Symmetry sectors of hard-core bosons on a trigonal bipyramid

The bonds ⟨ij⟩ are 1–2, 1–3, 1–4, 1–5, 2–3, 2–4, 2–5, 3–4, 3–5. N bosons, at most one to a site, have H = Σ [V nᵢnⱼ + t(bᵢ†bⱼ + bⱼ†bᵢ)]. Enclose the lowest eigenvalue E₀, and find its symmetry, for
  (a) N = 3; t = 3; V = −4
  (b) N = 3; t = 3 on 1–2, 1–3, 2–3 and 1 elsewhere; V = −2 on 1–2, 1–3, 2–3 and 1 elsewhere
  (c) N = 3; t = 3; V = 2
  (d) N = 3; t = 1 on 1–2, 1–3, 2–3 and 2 elsewhere; V = 2 on 1–2, 1–3, 2–3 and −1 elsewhere

Bounds are rounded outwards (lower ones down, upper ones up), and the distance from E₀ to the levels of any other sector is rounded down.

(a) Split the 10 states by their signs under the site swap (1 2)(4 5) and the site swap (1 2). In a sector, the amplitudes of a few configurations fix the rest, and each row below gives Hψ at one of them.

Sector (+ +), on 11100, 11010, 10110, 10011, 00111: [[−12, 6, 12, 0, 0], [3, −12, 6, 6, 0], [3, 3, −9, 3, 3], [0, 6, 6, −5, 3], [0, 0, 12, 6, −8]]. Its characteristic polynomial is x⁵ + 46x⁴ + 649x³ + 1644x² − 24174x − 121716 = (x − 6)(x² + 26x + 138)(x² + 26x + 147). The factor x² + 26x + 138 first vanishes at −13 − √31 ≈ −18.57 and x² + 26x + 147 first vanishes at −13 − √22 ≈ −17.69. The lowest root is −13 − √31 ≈ −18.5678.

Sector (+ −), on 10110: one level, −15.

Sector (− +), on 11010, 10110: [[−12, 6], [3, −9]]. Each diagonal entry, less the sizes of the rest of its row, gives the start of a Gershgorin disc: −18, −12. So no level is below −18.

Sector (− −), on 10110, 10011: [[−15, 3], [6, −11]]. Gershgorin's discs start at −18, −17. So no level is below −18.

So E₀ = −13 − √31 ≈ −18.5678, in sector (+ +). Every level of the other sectors is at least 0.56 higher.

(b) Split the 10 states by their signs under the site swap (1 2)(4 5) and the site swap (1 2).

Sector (+ +), on 11100, 11010, 10110, 10011, 00111: [[−6, 2, 4, 0, 0], [1, 0, 6, 2, 0], [1, 3, 3, 1, 1], [0, 2, 2, 5, 3], [0, 0, 4, 6, 2]]. Its polynomial is x⁵ − 4x⁴ − 81x³ + 80x² + 1102x + 288 = (x² + 4x + 1)(x³ − 8x² − 50x + 288). At x = −6.51 − u, x³ − 8x² − 50x + 288 is −(u³ + 27.53u² + 181.3003u + 1.43…), which has no zero for u ≥ 0, and at x = −6.5 it has the other sign, 0.375. The factor x² + 4x + 1 first vanishes at −2 − √3 ≈ −3.73. So the lowest root lies between −6.51 and −6.5.

Sector (+ −), on 10110: one level, −3.

Sector (− +), on 11010, 10110: [[0, 6], [3, 3]]. Gershgorin's discs start at −6, 0. So no level is below −6.

Sector (− −), on 10110, 10011: [[−3, 1], [2, −1]]. Gershgorin's discs start at −4, −3. So no level is below −4.

So −6.51 ≤ E₀ ≤ −6.5, in sector (+ +). Every level of the other sectors is at least 0.50 higher.

(c) Split the 10 states by their signs under the site swap (1 2)(4 5) and the site swap (1 2).

Sector (+ +), on 11100, 11010, 10110, 10011, 00111: [[6, 6, 12, 0, 0], [3, 6, 6, 6, 0], [3, 3, 9, 3, 3], [0, 6, 6, 7, 3], [0, 0, 12, 6, 4]]. Its polynomial is x⁵ − 32x⁴ + 223x³ + 168x² − 2898x − 3780 = (x² − 4x − 15)(x³ − 28x² + 126x + 252). At x = −2 − u, x³ − 28x² + 126x + 252 is −(u³ + 34u² + 250u + 120). The lowest root is 2 − √19 ≈ −2.3589.

Sector (+ −), on 10110: one level, 3.

Sector (− +), on 11010, 10110: [[6, 6], [3, 9]]. Gershgorin's discs start at 0, 6. So no level is below 0.

Sector (− −), on 10110, 10011: [[3, 3], [6, 1]]. Its polynomial is x² − 4x − 15. The lowest root is 2 − √19 ≈ −2.3589.

So E₀ = 2 − √19 ≈ −2.3589, in sectors (+ +) and (− −). Every level of the other sectors is at least 2.35 higher.

(d) Split the 10 states by their signs under the site swap (1 2)(4 5) and the site swap (1 2).

Sector (+ +), on 11100, 11010, 10110, 10011, 00111: [[6, 4, 8, 0, 0], [2, 0, 2, 4, 0], [2, 1, 1, 2, 2], [0, 4, 4, −1, 1], [0, 0, 8, 2, −2]]. Its polynomial is x⁵ − 4x⁴ − 81x³ + 56x² + 988x − 960 = (x − 1)(x + 5)(x³ − 8x² − 44x + 192). At x = −5.69 − u, x³ − 8x² − 44x + 192 is −(u³ + 25.07u² + 144.1683u + 0.868…), and at x = −5.68 it is about 0.57. The factor x + 5 vanishes at −5 and x − 1 vanishes at 1. So the lowest root lies between −5.69 and −5.68.

Sector (+ −), on 10110: one level, −1.

Sector (− +), on 11010, 10110: [[0, 2], [1, 1]]. Gershgorin's discs start at −2, 0. So no level is below −2.

Sector (− −), on 10110, 10011: [[−1, 2], [4, −3]]. Its polynomial is x² + 4x − 5 = (x − 1)(x + 5). The lowest root is −5.

So −5.69 ≤ E₀ ≤ −5.68, in sector (+ +). Every level of the other sectors is at least 0.68 higher.